Bottom of the lowest band, from local energies, in an orthorhombic lattice with space group Pmn2₁

A particle in the infinite continuum has H = −∇² + V, where

V = −1.5 C₁ + 1.5 C₂ + 2 C₃ − 1.5 C₄
C₁ = cos y
C₂ = cos x sin y
C₃ = cos x cos z
C₄ = sin y sin z

The coordinates are the phases bᵢ·r of the cell's reciprocal basis, so ∇² = ∂x² + 1.5∂y² + 2∂z², with energies in units of ħ²b₁²/2m. Reciprocal vectors G = (h, j, l) have integer entries, and |G|² = h² + 1.5j² + 2l². Bound the least energy E₀, which is measured from V's mean.

Bounds are rounded outwards (lower ones down, upper ones up). Percentages come from the printed numbers.

Term by term V ≥ −(1.5×1 + 1.5×1 + 2×1 + 1.5×1) = −6.5, and subdividing the cell proves V ≥ v = −4.44. To improve on E₀ ≥ −4.44, write H = (∇ + ∇S)†·(∇ + ∇S) + ε, with S real and periodic. Here ε = V + ∇²S − |∇S|² is the local energy of exp(−S). The first term is nonnegative and annihilates exp(−S), so min ε ≤ E₀ ≤ max ε (Barta).

Build S from C₁, C₂, C₃ and C₄. Each symmetrized wave C below has −∇²C = tC, so its coefficient in ∇Cᵢ·∇Cⱼ is that in CᵢCⱼ times (tᵢ + tⱼ − t)/2.

wave | t | size at most
C₁ | 1.5 | 1
C₂ | 2.5 | 1
C₃ | 3 | 1
C₄ | 3.5 | 1
C₅ = cos x sin z | 3 | 1
C₆ = sin y cos z | 3.5 | 1
C₇ = cos 2x | 4 | 1
C₈ = cos x cos y cos z | 4.5 | 1
C₉ = cos 2y | 6 | 1
C₁₀ = cos x sin 2y | 7 | 1
C₁₁ = cos 2x sin y cos z | 7.5 | 1
C₁₂ = sin 2y sin z | 8 | 1
C₁₃ = cos 2z | 8 | 1
C₁₄ = cos x cos 2y sin z | 9 | 1
C₁₅ = cos 2x cos 2y | 10 | 1
C₁₆ = cos x sin y sin 2z | 10.5 | 1
C₁₇ = cos 2x cos 2z | 12 | 1
C₁₈ = cos 2y cos 2z | 14 | 1

C₁² = 1/2 + (1/2) C₉, so |∇C₁|² = 3/4 − (3/4) C₉
C₁C₂ = (1/2) C₁₀, so ∇C₁·∇C₂ = −(3/4) C₁₀
C₁C₃ = C₈, so ∇C₁·∇C₃ = 0
C₁C₄ = (1/2) C₁₂, so ∇C₁·∇C₄ = −(3/4) C₁₂
C₂² = 1/4 + (1/4) C₇ − (1/4) C₉ − (1/4) C₁₅, so |∇C₂|² = 5/8 + (1/8) C₇ + (1/8) C₉ + (5/8) C₁₅
C₂C₃ = (1/2) C₆ + (1/2) C₁₁, so ∇C₂·∇C₃ = (1/2) C₆ − (1/2) C₁₁
C₂C₄ = (1/2) C₅ − (1/2) C₁₄, so ∇C₂·∇C₄ = (3/4) C₅ + (3/4) C₁₄
C₃² = 1/4 + (1/4) C₇ + (1/4) C₁₃ + (1/4) C₁₇, so |∇C₃|² = 3/4 + (1/4) C₇ − (1/4) C₁₃ − (3/4) C₁₇
C₃C₄ = (1/2) C₁₆, so ∇C₃·∇C₄ = −C₁₆
C₄² = 1/4 − (1/4) C₉ − (1/4) C₁₃ + (1/4) C₁₈, so |∇C₄|² = 7/8 − (1/8) C₉ + (1/8) C₁₃ − (7/8) C₁₈

For S = s₁C₁ + s₂C₂ + s₃C₃ + s₄C₄, ε has mean −0.75 s₁² − 0.625 s₂² − 0.75 s₃² − 0.875 s₄², and its terms include C₁ times −1.5 − 1.5 s₁, C₂ times 1.5 − 2.5 s₂, C₃ times 2 − 3 s₃ and C₄ times −1.5 − 3.5 s₄.

The coefficients −1, 0.6, 2/3 and −3/7 would make ∇²S cancel V. Tuned for a term-by-term estimate, S = −0.29 C₁ + 0.54 C₃ − 0.42 C₄ gives
ε = −0.436125 − 1.065 C₁ + 1.5 C₂ + 0.38 C₃ − 0.03 C₄ − 0.0729 C₇ + 0.085125 C₉ + 0.1827 C₁₂ + 0.05085 C₁₃ − 0.4536 C₁₆ + 0.2187 C₁₇ + 0.15435 C₁₈.
The waves add up to at most 4.194 in size, so E₀ ≥ −4.64, which is no better than v.

Tuned for the true minimum, S = −0.49 C₁ + 0.34 C₂ + 0.44 C₃ − 0.29 C₄ gives
ε = −0.4711125 − 0.765 C₁ + 0.65 C₂ + 0.68 C₃ − 0.485 C₄ + 0.1479 C₅ − 0.1496 C₆ − 0.06285 C₇ + 0.1761375 C₉ − 0.2499 C₁₀ + 0.1496 C₁₁ + 0.21315 C₁₂ + 0.0378875 C₁₃ + 0.1479 C₁₄ − 0.07225 C₁₅ − 0.2552 C₁₆ + 0.1452 C₁₇ + 0.0735875 C₁₈.
At (0, 3π/2, 3π/2), ε ≈ −1.88, and subdivision proves −1.92 ≤ ε ≤ 1.8 everywhere.

Since min ε is concave in S, it can be maximized numerically, and then proved by subdivision. The listed waves join S in order of their terms' sizes in the last ε above. The shortfall is measured from the upper end of −1.194 ≤ E₀ ≤ −1.193, which Ritz's method and a Schur complement give in 577 fully symmetric functions (the ground state is positive, so it has that symmetry).

waves in S | rounded coefficients of C₁, C₂, C₃, C₄ | E₀ ≥ | relative shortfall | time
C₁, C₂, C₃ and C₄ | −0.49, 0.34, 0.44, −0.29 | −1.92 | 61% | 91 ms
+ C₁₀, C₁₆ | −0.60, 0.45, 0.44, −0.26 | −1.81 | 52% | 0.3 s
+ C₆, C₉, C₁₂ | −0.64, 0.42, 0.46, −0.35 | −1.77 | 48% | 0.3 s
+ C₅, C₁₁, C₁₄, C₁₇, C₁₈ | −0.65, 0.48, 0.56, −0.34 | −1.48 | 24% | 1.0 s
+ C₇, C₈, C₁₃, C₁₅ | −0.64, 0.48, 0.58, −0.34 | −1.37 | 15% | 0.6 s
+ 18 more from the previous row's ε | −0.70, 0.53, 0.59, −0.36 | −1.31 | 9.8% | 1.2 s

Second-order perturbation theory gives −1.5²×(1/2)/1.5 − 1.5²×(1/4)/2.5 − 2²×(1/4)/3 − 1.5²×(1/4)/3.5 ≈ −1.469, which is provably too low, by about 23% of |E₀|.

Scale V by λ, and compare the first row's bound and relative shortfall with those of the Schur complement on the 7 functions of least t, which lowers λV among the rest to a floor proved afresh for each λ. Barta's bounds use the unrounded coefficients.

λ | E₀ at most | floor of λV | rounded coefficients in S | Barta | Schur
0.25 | −0.08988 | −1.11 | −0.20, 0.12, 0.15, −0.10 | −0.2133 (137%) | −0.09029 (0.46%)
1 | −1.193 | −4.44 | −0.49, 0.34, 0.44, −0.29 | −1.92 (61%) | −1.59 (33%)
4 | −10.0 | −17.8 | −1.0, 0.81, 1.0, −0.70 | −11.8 (18%) | −16.6 (66%)
16 | −54.9 | −71.1 | −2.1, 1.8, 2.3, −1.5 | −57.9 (5.5%) | −80.0 (46%)

Barta's bound is the higher only at λ = 4 and 16.